Bosons at fillings 1, 2 and 6 of the lowest Landau level, above a metal gate and a contact force

Spinless bosons on the infinite plane are confined to the lowest Landau level, with ν particles per flux quantum. Lengths are in magnetic lengths. A metal plane at distance 6 gives each charge an opposite image. The pair potential is v(r) = 5 × (1/r − 1/√(r² + 144)), with transform v̂(k) = 5 × 2π(1 − exp(−12k))/k. A contact force adds the pseudopotential V₀ = 1. We bound ε, the least interaction energy per particle less the uniform mean field, in this projected model.

Bounds are rounded outwards: lower ones and their terms down, and upper ones (the trial states' energies) up. Gaps and percentages come from the printed numbers.

The guiding centres Rⱼ have a structure factor s = ⟨|Σⱼ exp(ik·Rⱼ)|²⟩/N ≥ 0, averaged over angles and without the mean density's peak. Write x = k² and [f] = ∫s f exp(−x/2) dx. A particle has on average aₘ = 2ν − 2(−1)ᵐ + [Lₘ] ≥ 0 partners of relative angular momentum m, with Laguerre's Lₘ(x). The statistics make aₘ = 0 for odd m. With U = 1 + v̂/(4π), ε = ε₀ + [U]/2, where ε₀ = −½∫U exp(−x/2) dx = −3.927, rounded down. Since s ≥ 0, any W ≤ U has [W] ≤ [U]. A certificate is a W whose moment the constraints bound from below. Interval arithmetic proves each inequality for all x > 0.

ν = 1.
W = −0.447L₁ + 0.084L₃ + 0.051L₄ + 0.019L₅ = −0.293 − 0.104x + 0.748x²/2 − 0.478x³/6 + 0.146x⁴/24 − 0.019x⁵/120 ≤ U

x | 0.5 | 1 | 2 | 4 | 6.5 | 10 | 14
U | 4.535 | 3.500 | 2.768 | 2.250 | 1.981 | 1.791 | 1.668
W | −0.261 | −0.097 | 0.450 | 1.572 | 1.976 | 1.400 | 1.492

So [W] = 0.79 + 0.586ν + 0.051a₄, and ε ≥ −3.927 + 0.688 = −3.239.

ν = 2.
W = −0.35L₁ + 0.05L₃ = −0.3 + 0.2x + 0.15x²/2 − 0.05x³/6 ≤ U

x | 0.5 | 1 | 2 | 4 | 7.4 | 10 | 15
U | 4.535 | 3.500 | 2.768 | 2.250 | 1.919 | 1.791 | 1.645
W | −0.182 | −0.033 | 0.333 | 1.167 | 1.910 | 0.867 | −8.550

So [W] = 0.6 + 0.6ν, and ε ≥ −3.927 + 0.900 = −3.027.

ν = 6. Use the same certificate.

So [W] = 0.6 + 0.6ν, and ε ≥ −3.927 + 2.100 = −1.827.

From above, a condensate with one vortex in each cell of area 2π has ε = νΣU(G²) exp(−G²/2), over nonzero reciprocal vectors. The triangular lattice's first shells, of six each, have G² = 4π/√3 times 1, 3 and 4, where U = 1.928, 1.536 and 1.464. The table sums all shells, unrounded.

State | ν = 1 | ν = 2 | ν = 6
triangular vortex lattice | 0.31 | 0.62 | 1.85
square vortex lattice | 0.36 | 0.72 | 2.15

Optimized lower bounds follow, first from the pair constraints up to a given m, and last with one group of them left out.

Constraints | ν = 1 | ν = 2 | ν = 6 | Time
s ≥ 0 alone | −3.93 | −3.93 | −3.93 | –
m ≤ 1 | −3.93 | −3.93 | −3.93 | 0.02 s
m ≤ 3 | −3.33 | −3.03 | −1.82 | 0.03 s
m ≤ 5 | −3.24 | −2.94 | −1.72 | 0.04 s
m ≤ 7 | −3.24 | −2.94 | −1.72 | 0.07 s
m ≤ 11 | −3.23 | −2.92 | −1.70 | 0.06 s
m ≤ 15 | −3.22 | −2.92 | −1.70 | 0.08 s
m ≤ 19 | −3.22 | −2.92 | −1.70 | 0.1 s
m ≤ 19 without the statistics' zeros | −3.93 | −3.93 | −3.93 | –
m ≤ 19 without aₘ ≥ 0 | −3.32 | −3.01 | −1.78 | –

With gaps relative to |ε₀|:
At ν = 1, −3.22 ≤ ε ≤ 0.31 (90%).
At ν = 2, −2.92 ≤ ε ≤ 0.62 (90%).
At ν = 6, −1.70 ≤ ε ≤ 1.85 (90%).

The first amplitudes at the relaxations' optima are uncertified, and 0 means under 0.0005.

m | 0 | 2 | 4 | 6
pseudopotential Vₘ | 5.02 | 1.26 | 0.821 | 0.618
ν = 1: aₘ with pair constraints | 0.72 | 7.38 | 0 | 4.36
in the best trial state | 2.32 | 6.13 | 0 | 8.57
ν = 2: aₘ with pair constraints | 3.03 | 13.55 | 0 | 12.36
in the best trial state | 4.64 | 12.26 | 0 | 17.14
ν = 6: aₘ with pair constraints | 12.30 | 38.12 | 0 | 46.07
in the best trial state | 13.92 | 36.79 | 0 | 51.43